Weighted clusters for the spin-1/2 J–Q model on the stacked ruby lattice, J = (1, 1, 1), Q = 1

Spins 1/2 sit on the infinite stacked ruby lattice (identical layers directly above each other). Its 3D cell has six sites (A1 to A6), and A4(0,1,0) is A4 shifted by (0,1,0) cells. Each cell's 18 bonds form three symmetry classes:
class 1, J₁ = 1: A1–A3, A1–A6, A2–A4, A2–A5, A3–A6, A4–A5 (in a layer, making triangles)
class 2, J₂ = 1: A1–A2, A1–A4(0,1,0), A2–A3(−1,0,0), A3–A5(0,1,0), A4–A6(−1,0,0), A5–A6 (in a layer, making hexagons)
class 3, J₃ = 1: A1–A1(0,0,1), A2–A2(0,0,1), A3–A3(0,0,1), A4–A4(0,0,1), A5–A5(0,0,1), A6–A6(0,0,1) (between layers, making chains)
H = Σ J Sᵢ·Sⱼ − Q Σ R counts each bond once, with Q = 1 and ħ = 1. Each cell has a term R on the rings A1–A1(0,0,1)–A2(0,0,1)–A2, A1–A1(0,0,1)–A4(0,1,1)–A4(0,1,0), A2–A2(0,0,1)–A3(−1,0,1)–A3(−1,0,0), A3–A3(0,0,1)–A5(0,1,1)–A5(0,1,0), A4–A4(0,0,1)–A6(−1,0,1)–A6(−1,0,0) and A5–A5(0,0,1)–A6(0,0,1)–A6. On a ring 1–2–3–4, R = Π₁₂Π₃₄ + Π₁₄Π₂₃, with the singlet projector Πᵢⱼ = 1/4 − Sᵢ·Sⱼ. Bound the ground-state energy per site, e.

Bounds are rounded outwards (lower ones down, upper ones up). Unless stated otherwise, gaps and percentages come from the printed numbers.

Let c₁, c₂, c₃ be the means of ⟨S·S⟩ over each class and r that of ⟨R⟩ over the rings. Then e = c₁ + c₂ + c₃ − r. One bond has S·S = −3/4, 1/4 at total spin 0, 1, with levels −0.75, 0.25. R lies between 0 and 3/2. Term by term, e ≥ −3 × 0.75 − 1.5 = −3.7500.

Any state bounds e from above. These repeat a unit along the given cell vectors, perhaps with commuting or disjoint gates on top, so that interval arithmetic can evaluate them on the infinite lattice.
optimized unit | repeated by | e ≤
24 unentangled spins | (1,0,1) (1,−2,0) (0,0,2) | −1.1040
two 12-site clusters | (1,0,1) (1,−2,1) (0,0,2) | −1.3097
two 12-site clusters joined by four 4-site and four 2-site gates | (1,0,1) (1,−2,1) (0,0,2) | −1.4274

For Anderson's cluster bound, spread one cell's total couplings, 6 for c₁, 6 for c₂, 6 for c₃ and −6 for r, over the matching terms in a cluster, to make an operator W. Averaged over its symmetry copies, ⟨W⟩ = 6e in the ground state, so e ≥ λ/6 for its lowest eigenvalue λ. The weights can be tuned, and other terms added with weights that cancel over equivalent places, since neither changes that average. These are six of 38 clusters tried with tuned weights, each the best trade-off of bound and simplicity in its size range, except IV, picked as a weaker contrast:
I, a square with three of its 16 neighbours: A1, A2, A2(0,0,1), A1(0,0,1), A5, A5(0,0,1), A6
II, a class-3 bond with seven of its ten neighbours: A1, A1(0,0,1), A6, A6(0,0,1), A3, A3(0,0,1), A1(0,0,−1), A4(0,1,0), A4(0,1,1)
III, A1 with its six neighbours and four further sites: A1, A3, A6, A1(0,0,1), A1(0,0,−1), A2, A4(0,1,0), A2(0,0,1), A2(0,0,−1), A4(0,1,1), A4(0,1,−1)
IV, a square with eight of its 16 neighbours: A1, A2, A2(0,0,1), A1(0,0,1), A5, A6, A5(0,0,1), A6(0,0,1), A3, A4, A3(0,0,1), A4(0,0,1)
V, A1 with its six neighbours and six further sites: A1, A3, A6, A1(0,0,1), A1(0,0,−1), A2, A4(0,1,0), A1(0,0,2), A1(0,0,−2), A2(0,0,1), A2(0,0,−1), A4(0,1,1), A4(0,1,−1)
VI, a class-3 bond with its ten neighbours and four further sites: A1, A1(0,0,1), A1(0,0,−1), A1(0,0,2), A3, A6, A3(0,0,1), A6(0,0,1), A2, A2(0,0,1), A4(0,1,0), A4(0,1,1), A2(0,0,−1), A2(0,0,2), A4(0,1,−1), A4(0,1,2)

The table has certified lower bounds on e, with the number of free weights in brackets. The gap is from a row's best bound to the best trial state's energy, relative to 1.3024, that state's depth below the infinite-temperature energy −0.125.
cluster | sites | bonds by class | equal weights | tuned weights | added pair terms | added four-site terms | gap | seconds
I | 7 | 3+3+3 | −2.5548 | −2.5512 (6) | −2.5512 (14) | −2.5512 (77) | 86% | 0.1
II | 9 | 6+2+5 | −2.6182 | −2.2300 (10) | −2.2094 (24) | not run | 60% | 0.3
III | 11 | 3+6+6 | −2.0297 | −1.7314 (3) | −1.7126 (6) | −1.7090 (22) | 22% | 0.7
IV | 12 | 12+4+6 | −2.6138 | −2.5224 (2) | −2.5224 (3) | −2.5224 (12) | 84% | 0.8
V | 13 | 3+6+8 | −1.9611 | −1.7126 (4) | −1.6875 (10) | not run | 20% | 1
VI | 16 | 6+8+11 | −1.9938 | −1.7093 (7) | −1.6730 (18) | not run | 19% | 27
On VI, tuned weights close 50% of the gap from −1.9938 and added pair terms 6.4%. The 11 sites of III beat the 12 of IV by 0.8134.

Number the sites of V from 1 to 13. Each row's terms share its weight evenly.
for | terms | equal weight | mean in a ground state of that W | tuned weight
c₁ | 1–2, 1–3 | 4 | 0.000 | 5.09
c₁ | 2–3 | 2 | −0.750 | 0.91
c₂ | 1–6, 1–7 | 2 | −0.356 | 6.52
c₂ | 4–10, 4–12, 5–11, 5–13 | 4 | −0.418 | −0.52
c₃ | 1–4, 1–5 | 1.5 | −0.315 | 7.85
c₃ | 4–8, 5–9 | 1.5 | −0.156 | 2.06
c₃ | 6–10, 6–11, 7–12, 7–13 | 3 | −0.403 | −3.91
r | 1–4–10–6, 1–4–12–7, 5–1–6–11, 5–1–7–13 | −6 | 0.995 | −6
Equal weights let c₁ be −0.750 on 2–3 but 0.000 on the equivalent 1–2. Tuning gives these two terms the weights 0.91 and 2.5, and both means become −0.140 in a mixture of the tuned W's lowest states. For total Sᶻ = 1/2, 3/2, 5/2, 7/2, 9/2, W's lowest levels are −10.2758, −10.2745, −9.8937, −9.4886, −8.2510, and no other sector goes below the least of them. With these rounded weights, interval Cholesky factorization proves W ≥ −10.2759, so e ≥ −1.7127. The table's −1.7126 comes from a separate certificate, with the weights tuned to seven decimals.

That optimum still tells apart operators that the lattice makes equivalent. Added terms equalize the sets (a), (b) and (c) in turn, each the best of up to four tried, using five of the six further free weights.
set | added terms | mean just before its turn | weight
(a) | S·S on 1–10, 1–11, 1–12, 1–13 | 0.201 | −4.93
(a) | S·S on 4–6, 4–7, 5–6, 5–7 | 0.226 | 3.94
(a) | S·S on 8–10, 8–12, 9–11, 9–13 | 0.244 | 0.99
(b) | S·S on 1–8, 1–9 | 0.168 | −2.26
(b) | S·S on 4–5 | 0.185 | 1.58
(b) | S·S on 10–11, 12–13 | 0.219 | 0.68
(c) | S·S on 4–11, 4–13, 5–10, 5–12 | −0.177 | 0.8
(c) | S·S on 6–8, 6–9, 7–8, 7–9 | −0.209 | −0.8
The eight earlier weights are now 5.01, 0.99, 8.47, −2.47, 9.44, 1.28, −4.72, −6. With this rounding, W ≥ −10.1288, so e ≥ −1.6882, a gain of 0.0245. With unrounded weights, the three steps bring 72%, 19% and 9% of the gain. The table's −1.6875 comes from a separate certificate, with all ten free weights tuned to seven decimals.

The best lower bound is the table's entry for VI with added pair terms, whose certificate isn't printed. So −1.6730 ≤ e ≤ −1.4274, which is 0.3234 to 0.5690 below the unentangled state's −1.1040. Diagonalizing 18 sites with periods (1,0,1) (1,−1,−1) (0,0,3) gives an uncertified −1.4507.
uncertified mean | optimum of cluster VI | best trial state | difference × coefficient in e
c₁ | −0.1292 | −0.0775 | 0.0517
c₂ | −0.3522 | −0.3082 | 0.0440
c₃ | −0.3427 | −0.3211 | 0.0216
r | 0.8488 | 0.7205 | 0.1283
The last column adds up to 0.2456, which is cluster VI's gap.

Retuning cluster V, without added terms, at other values of Q gives these bounds, beside its uncertified means:
Q | e ≥ | c₁ | c₂ | c₃ | r
0.25 | −1.0810 | −0.17 | −0.36 | −0.34 | 0.81
0.5 | −1.2868 | −0.16 | −0.37 | −0.34 | 0.84
0.75 | −1.4980 | −0.15 | −0.37 | −0.34 | 0.85
1.25 | −1.9296 | −0.13 | −0.37 | −0.34 | 0.87
1.5 | −2.1483 | −0.13 | −0.37 | −0.34 | 0.88
2 | −2.5892 | −0.12 | −0.37 | −0.34 | 0.89
Used as a trial state at another Q, the original ground state has energy e + (−r)(Q − 1), which can't be below that row's bound. Since e ≤ −1.4274, Q = 2 gives r ≤ (−2.5892 + 1.4274)/(−1) ≤ 1.162 and Q = 0.25 gives r ≥ (−1.0810 + 1.4274)/0.75 ≥ 0.461.